Weighted clusters for the spin-1/2 Heisenberg model on the centred pyrochlore lattice, J = (0.6, 1)

Spins 1/2 sit on the infinite centred pyrochlore lattice (an extra site inside every tetrahedron). Its 3D cell has six sites (A1 to A4, B1, B2), and A2(0,1,0) is A2 shifted by (0,1,0) cells. Each cell's 20 bonds form two symmetry classes:
class 1, J₁ = 0.6: A1–A2, A1–A2(0,1,0), A1–A3, A1–A3(1,0,0), A1–A4, A1–A4(0,0,−1), A2–A3, A2–A3(1,−1,0), A2–A4, A2–A4(0,−1,−1), A3–A4, A3–A4(−1,0,−1) (making a connected net)
class 2, J₂ = 1: A1–B1, A1–B2, A2–B1(0,−1,0), A2–B2, A3–B1(−1,0,0), A3–B2, A4–B1(0,0,1), A4–B2 (spokes, making a connected net)
H = Σ J Sᵢ·Sⱼ counts each bond once, with ħ = 1. Bound the ground-state energy per site, e.

Bounds are rounded outwards (lower ones down, upper ones up). Unless stated otherwise, gaps and percentages come from the printed numbers.

Let c₁, c₂ be the means of ⟨S·S⟩ over each class. Then e = 1.2 c₁ + (4/3)c₂. Adding angular momenta shows c₁ + 2c₂ ≥ −3/4 on a triangle (A1, A2, B2) and 6c₁ + 4c₂ ≥ −3/2 on a 5-site simplex (A1, A2, A3, A4, B2). Multiplying by 0.4 and 2/15 and summing gives e ≥ −0.5000.

Any state bounds e from above. These repeat a unit along the given cell vectors, perhaps with commuting or disjoint gates on top, so that interval arithmetic can evaluate them on the infinite lattice.
optimized unit | repeated by | e ≤
six unentangled spins | (1,0,0) (0,1,0) (0,0,1) | −0.1694
six spins with 20 commuting gates exp(−iθSᶻSᶻ), one a bond, in local axes | (1,0,0) (0,1,0) (0,0,1) | −0.3365
one 16-site and one 8-site cluster | (1,0,2) (1,0,0) (1,−2,0) | −0.3397
one 12-site cluster joined by two 4-site gates | (1,0,0) (1,−1,1) (0,1,1) | −0.3608

For Anderson's cluster bound, spread one cell's total couplings, 7.2 for c₁ and 8 for c₂, over the matching terms in a cluster, to make an operator W. Averaged over its symmetry copies, ⟨W⟩ = 6e in the ground state, so e ≥ λ/6 for its lowest eigenvalue λ. The weights can be tuned, and other terms added with weights that cancel over equivalent places, since neither changes that average. These are six of 49 clusters tried with tuned weights, each the best trade-off of bound and simplicity in its size range, except III, picked as a weaker contrast:
I, B1 with its four neighbours: B1, A1, A2(0,1,0), A3(1,0,0), A4(0,0,−1)
II, A1 with seven of its eight neighbours: A1, B1, A2(0,1,0), A3(1,0,0), A4(0,0,−1), B2, A3, A4
III, a class-1 tetrahedron with four of its 17 neighbours: A1, A2, A3, A4, B1, B1(−1,0,0), B1(0,−1,0), B1(0,0,1)
IV, A1 with its eight neighbours: A1, B1, B2, A2, A3, A4, A2(0,1,0), A3(1,0,0), A4(0,0,−1)
V, a triangle with its ten neighbours: A1, A2, B2, A3, A4, B1, B1(0,−1,0), A1(0,−1,0), A2(0,1,0), A3(1,0,0), A4(0,0,−1), A3(1,−1,0), A4(0,−1,−1)
VI, a triangle with its ten neighbours and two further sites: A1, A2, B2, A3, A4, B1, B1(0,−1,0), A1(0,−1,0), A2(0,1,0), B2(0,1,0), B2(0,−1,0), A3(1,0,0), A4(0,0,−1), A3(1,−1,0), A4(0,−1,−1)

The table has certified lower bounds on e, with the number of free weights in brackets. The gap is from a row's best bound to the best trial state's energy, relative to that energy's magnitude, 0.3608.
cluster | sites | bonds by class | equal weights | tuned weights | added pair terms | added four-site terms | gap | seconds
I | 5 | 6+4 | −0.4334 | none free | none free | none free | 20% | <0.1
II | 8 | 9+7 | −0.4900 | −0.4312 (9) | −0.4285 (12) | −0.4154 (81) | 15% | 0.2
III | 8 | 6+4 | −1.0562 | none free | none free | none free | 193% | 0.1
IV | 9 | 12+8 | −0.4280 | −0.4112 (2) | none free | −0.4108 (4) | 14% | 0.2
V | 13 | 18+12 | −0.4248 | −0.4066 (10) | −0.4052 (16) | not run | 12% | 1
VI | 15 | 18+14 | −0.4938 | −0.4065 (11) | −0.4051 (23) | not run | 12% | 14
On VI, tuned weights close 66% of the gap from −0.4938 and added pair terms 1.1%. The 5 sites of I beat the 8 of III by 0.6228.

Number the sites of V from 1 to 13. Each row's terms share its weight evenly.
for | terms | equal weight | mean in a ground state of that W | tuned weight
c₁ | 1–2 | 0.4 | 0.198 | 0.85
c₁ | 1–4, 1–5, 2–4, 2–5 | 1.6 | 0.000 | 2.27
c₁ | 1–9, 2–8 | 0.8 | 0.088 | 0.81
c₁ | 1–10, 1–11, 2–12, 2–13 | 1.6 | 0.052 | 1.61
c₁ | 4–5 | 0.4 | −0.750 | 0.37
c₁ | 8–12, 8–13, 9–10, 9–11 | 1.6 | −0.203 | 0.86
c₁ | 10–11, 12–13 | 0.8 | −0.344 | 0.43
c₂ | 1–3, 2–3 | 4/3 | −0.470 | 2.27
c₂ | 1–6, 2–7 | 4/3 | −0.312 | 1.52
c₂ | 3–4, 3–5 | 4/3 | 0.000 | 1.57
c₂ | 6–9, 7–8 | 4/3 | −0.288 | 0.88
c₂ | 6–10, 6–11, 7–12, 7–13 | 8/3 | −0.171 | 1.76
Equal weights let c₁ be −0.750 on 4–5 but 0.198 on the equivalent 1–2. Tuning gives these two terms the weights 0.37 and 0.85, and both means become −0.072 in a mixture of the tuned W's lowest states. For total Sᶻ = 1/2, 3/2, 5/2, 7/2, 9/2, W's lowest levels are −2.4407, −2.4252, −2.3073, −1.8285, −1.2142, and no other sector goes below the least of them. With these rounded weights, interval Cholesky factorization proves W ≥ −2.4408, so e ≥ −0.4068. The table's −0.4066 comes from a separate certificate, with the weights tuned to seven decimals.

That optimum still tells apart operators that the lattice makes equivalent. Added terms equalize the sets (a), (b) and (c) in turn.
set | added terms | mean just before its turn | weight
(a) | S·S on 1–7, 2–6 | −0.048 | 0.106
(a) | S·S on 3–8, 3–9 | −0.011 | −0.014
(a) | S·S on 3–10, 3–11, 3–12, 3–13 | −0.011 | −0.027
(a) | S·S on 4–6, 4–7, 5–6, 5–7 | 0.010 | −0.065
(b) | S·S on 1–12, 1–13, 2–10, 2–11 | 0.052 | 0.108
(b) | S·S on 4–8, 4–9, 5–8, 5–9 | −0.004 | −0.054
(b) | S·S on 4–11, 4–13, 5–10, 5–12 | 0.016 | −0.054
(c) | S·S on 1–8, 2–9 | 0.011 | 0.054
(c) | S·S on 4–10, 4–12, 5–11, 5–13 | −0.049 | −0.054
The twelve earlier weights are now 0.85, 2.284, 0.81, 1.619, 0.357, 0.853, 0.427, 2.227, 1.542, 1.543, 0.896, 1.792. With this rounding, W ≥ −2.4311, so e ≥ −0.4052, a gain of 0.0016. With unrounded weights, the three steps bring 50%, 27% and 22% of the gain (99% in all, owing to rounding).

The best lower bound is the table's entry for VI with added pair terms, whose certificate isn't printed. So −0.4051 ≤ e ≤ −0.3608, which is 0.1914 to 0.2357 below the unentangled state's −0.1694.
uncertified mean | optimum of cluster VI | best trial state | difference × coefficient in e
c₁ | −0.0709 | −0.0461 | 0.0298
c₂ | −0.2400 | −0.2291 | 0.0145
The last column adds up to 0.0443, which is cluster VI's gap.

Retuning cluster V, without added terms, at other values of J₁ gives these bounds, beside its uncertified means:
J₁ | e ≥ | c₁ | c₂
0 | −0.4824 | 0.22 | −0.36
0.2 | −0.3944 | 0.21 | −0.36
0.4 | −0.3811 | −0.05 | −0.26
0.8 | −0.4387 | −0.09 | −0.22
1 | −0.4784 | −0.11 | −0.19
1.4 | −0.5910 | −0.16 | −0.11
Used as a trial state at another J₁, the original ground state has energy e + (2c₁)(J₁ − 0.6), which can't be below that row's bound. Since e ≤ −0.3608, J₁ = 1.4 gives c₁ ≥ (−0.5910 + 0.3608)/1.6 ≥ −0.144 and J₁ = 0.2 gives c₁ ≤ (−0.3944 + 0.3608)/(−0.8) ≤ 0.042.